Weighted cluster bounds for the mass-imbalanced Hubbard model on the square lattice of staggered dimers at n = 1

Spin-½ electrons move on an infinite two-dimensional lattice with sites A and B in each cell. Each cell's bonds, with the far end's cell offset in brackets, are of three types:
  α (dimers): A–B, with t↑ = 1, t↓ = 0.6
  β (between dimers): B–A(1,0), B–A(0,1), with t↑ = 0.3, t↓ = 0.18
  γ (between dimers): B–A(1,1), with t↑ = 0.3, t↓ = 0.18
Each site has four bonds.

  H = Σ_bonds [−t↑ T↑_ij − t↓ T↓_ij] + Σ_sites (U/2) q_i²,

with T↑_ij = c†_i↑ c_j↑ + h.c., T↓_ij = c†_i↓ c_j↓ + h.c. and q_i = n_i − 1. Here U = 4. There is n = 1 electron per site, with any magnetization, and e is the ground-state energy per site. How well do clusters of 2 to 8 sites bound e from below?

Bounds are rounded outwards (lower ones down, upper ones up), and levels are rounded down unless marked “about”. Unless stated otherwise, gaps and percentages come from the printed numbers.

Single bonds. Sharing each site's terms equally among its bonds writes H as a sum of two-site operators h.
  α, 1 per cell: h = −T↑_12 − 0.6 T↓_12 + 0.5(q_1² + q_2²). With N = 0 to 4 electrons the lowest levels are 1, −0.5, 0.5 − 0.1√281 ≥ −1.1764, −0.5 and 1.
  β, 2 per cell: h = −0.3 T↑_12 − 0.18 T↓_12 + 0.5(q_1² + q_2²). The levels are 1, 0.2, 0.5 − 0.02√1201 ≥ −0.1932, 0.2 and 1.
  γ, 1 per cell: the same h as β.
The minima add, so e ≥ [−1.1764 + 2 × (−0.1932) − 0.1932]/2 = −0.8780.

Upper bounds come from trial states. Uncorrelated sites, filled at random so as to minimize just the on-site terms, have energy 0. A Hartree–Fock state (local spins up to 0.45, hardly any net spin, densities that differ by up to 0.07 on equivalent sites) gives e ≤ −0.2061. Separate strips holding 5/6 of the bonds, in matrix-product states of bond dimension 120, give e ≤ −0.2980. A gap is the distance from a lower bound to −0.2980, relative to the energy 0.2980 gained over the uncorrelated sites.

Anderson's clusters. Averaging a ground state over the lattice's symmetries keeps its energy and gives equivalent terms equal means. All sites are equivalent. So if a cluster operator h has the same total coefficient, for each type of term, as one cell of H − μ Σ q_i, then 2e = ⟨h⟩, which is at least the lowest level λ of h over all sectors of particle number and Sᶻ. Each bound has its own best μ, and a cluster's means refer to a mixture of the lowest states of h with the right density. Several clusters (I, II, …) may share h, and then their λ add. In equal sharing, each of them counts once for every symmetric copy that it has per cell. The table gives the lower bound on e when each total is shared equally, and when the shares are optimized. Sites are named by position, so B10 is site B of cell (1,0).
row | sites | shape | bonds | largest sector | equal weights | optimized | gap | seconds
(a) | A00 B00 A01; A00 B00 A11 | path; path | 1α 1β; 1α 1γ | 9 | −0.5167 | −0.4525 | 52% | 0.1
(b) | B00 A01 B01 A11 | 4-ring | 1α 2β 1γ | 36 | −0.5150 | −0.4554 | 53% | <0.1
(c) | A00 B00 A01 A11 | star | 1α 1β 1γ | 36 | −0.5239 | −0.3685 | 24% | 0.1
(d) | A00 B00 A01 B01 A11 | 4-ring, one dangling site | 2α 2β 1γ | 100 | −0.3928 | −0.3472 | 17% | 0.2
(e) | A00 B00 A01 A10 A11 | star | 1α 2β 1γ | 100 | −0.5459 | −0.3292 | 10% | 0.4
(f) | A00 B00 A01 B01 A11 B11 | 4-ring, two dangling sites | 3α 2β 1γ | 400 | −0.3574 | −0.3400 | 14% | 0.4
(g) | A00 B00 A01 B01 A10 A11 | 4-ring, two dangling sites | 2α 3β 1γ | 400 | −0.4301 | −0.3280 | 10% | 1
(h) | A00 B00 A01 B01 A10 B10 A11 | two 4-rings, one dangling site | 3α 4β 1γ | 1225 | −0.3762 | −0.3270 | 9.7% | 3
(i) | A00 B00 A01 B01 A10 B10 A11 B11 | two 4-rings, two dangling sites | 4α 4β 1γ | 4900 | −0.3471 | −0.3233 | 8.5% | 10
With equal weights (c), (e), (g) and (h) each lose to some smaller cluster. Optimized, (e) with 5 sites beats every equal-weight row. At equal size, optimized (c) beats (b) and (e) beats (d) despite having fewer bonds.

Number the sites as listed, from 1. Row (a) has bonds α 12, β 23 in I and α 12, γ 23 in II. Its optimized weights, at μ = 0, round to
  h on I = −0.4 T↓_12 − 0.36 T↓_23 − 0.67 T↑_12 − 0.6 T↑_23 + 0.35 q_1² + 2.26 q_2² + 0.05 q_3².
  h on II = −0.2 T↓_12 − 0.18 T↓_23 − 0.33 T↑_12 − 0.3 T↑_23 + 0.18 q_1² + 1.13 q_2² + 0.03 q_3².
With 0, 1, 2, … electrons the lowest levels are about 2.66, 0.06, −0.53, −0.606, −0.53, 0.06, 2.66 on I; 1.34, 0.04, −0.255, −0.299, −0.255, 0.04, 1.34 on II. The proved minima give e ≥ [−0.6063 − 0.2988]/2 ≥ −0.4526. Keeping more decimals of the minima gives −0.4525.

Row (d) has bonds α 12 34, β 23 45, γ 25. Its optimized weights, at μ = 0, round to
  h = −0.34 T↓_12 − 0.26 T↓_34 − 0.27 T↓_23 − 0.09 T↓_45 − 0.18 T↓_25 − 0.62 T↑_12 − 0.38 T↑_34 − 0.46 T↑_23 − 0.14 T↑_45 − 0.3 T↑_25 + 0.4 q_1² + 2.09 q_2² + 0.88 q_3² + 0.64 q_4² − 0.01 q_5².
The levels are about 4.00, 1.54, 0.46, −0.23, −0.695, −0.694, −0.695, −0.23, 0.46, 1.54, 4.00. The proved minimum gives e ≥ −0.6950/2 = −0.3475. A separate certificate, not shown, has less rounded coefficients, and its own minimum over all particle numbers gives −0.3472.

Row (e) has bonds α 12, β 23 24, γ 25. Its optimized weights, at μ = 0, round to
  h = −0.6 T↓_12 − 0.36(T↓_23 + T↓_24)/2 − 0.18 T↓_25 − T↑_12 − 0.6(T↑_23 + T↑_24)/2 − 0.3 T↑_25 + 0.9 q_1² + 3.1 q_2².
The levels are about 4.00, 0.45, −0.643, −0.658, −0.658, −0.658, −0.658, −0.658, −0.643, 0.45, 4.00. The proved minimum gives e ≥ −0.6584/2 = −0.3292.

Row (h) has bonds α 12 34 56, β 23 25 47 67, γ 27. In its certificate, at μ = 0, h is the sum over rows of the coefficient times the average of the operators.
operators | equal share | mean at equal shares (uncertified) | optimized coefficient, rounded
T↑_ij on α bonds, total −1:
  T↑_12 | 1/3 | 0.60 | −0.96
  T↑_34, T↑_56 | 2/3 | 0.66 | −0.04
T↓_ij on α bonds, total −0.6:
  T↓_12 | 1/3 | 0.59 | −0.55
  T↓_34, T↓_56 | 2/3 | 0.66 | −0.05
T↑_ij on β bonds, total −0.6:
  T↑_23, T↑_25 | 1/2 | 0.10 | −0.6
  T↑_47, T↑_67 | 1/2 | 0.12 | 0
T↓_ij on β bonds, total −0.36:
  T↓_23, T↓_25 | 1/2 | 0.08 | −0.36
  T↓_47, T↓_67 | 1/2 | 0.10 | 0
q_i², total 4:
  q_1² | 1/7 | 0.13 | 0.88
  q_2² | 1/7 | 0.18 | 2.91
  q_3², q_5² | 2/7 | 0.14 | 0.22
  q_4², q_6² | 2/7 | 0.14 | −0.01
  q_7² | 1/7 | 0.08 | 0
The terms that leave no choice add −0.3 T↑_27 − 0.18 T↓_27.
The levels are about 4.00, 0.64, −0.41, −0.53, −0.641, −0.647, −0.653, −0.656, −0.653, −0.647, −0.641, −0.53, −0.41, 0.64, 4.00. The proved minimum gives e ≥ −0.6560/2 = −0.3280. A separate certificate with less rounded coefficients gives −0.3270. Equal weights let ⟨q_2²⟩ exceed ⟨q_7²⟩ by 0.10, and the optimum brings both to about 0.13.

Reweighting (h) gains 0.0492, or 63% of its gap at equal weights. By the unrounded bounds of separate runs, reweighting only q_i² gives 42% of that gain, only T↑_ij gives 2%, only T↓_ij gives 2% and only q_i gives under 1%. Reweighting all but q_i² gives 2%, all but T↑_ij gives 63%, all but T↓_ij gives 80% and all but q_i gives over 99%.

The gap 0.0290 of (h) splits among the terms of H by the difference of their uncertified means:
term | coefficient per site | mean in the bound | in the best trial state | part of the gap
T↑_ij on α bonds | −0.5 | 0.6104 | 0.6198 | −0.005
T↓_ij on α bonds | −0.3 | 0.6167 | 0.6232 | −0.002
T↑_ij on β bonds | −0.3 | 0.1474 | 0.0465 | 0.030
T↓_ij on β bonds | −0.18 | 0.1269 | 0.0345 | 0.017
T↑_ij on γ bonds | −0.15 | 0.1579 | 0.0703 | 0.013
T↓_ij on γ bonds | −0.09 | 0.1402 | 0.0515 | 0.008
q_i² | 2 | 0.1333 | 0.1171 | −0.032

Result: −0.3233 ≤ e ≤ −0.2980, a gap of 8.5%. The lower bound comes from row (i), by a separate certificate that is not shown. The best mean-field energy found, −0.2061, is too high by 0.0919 to 0.1172.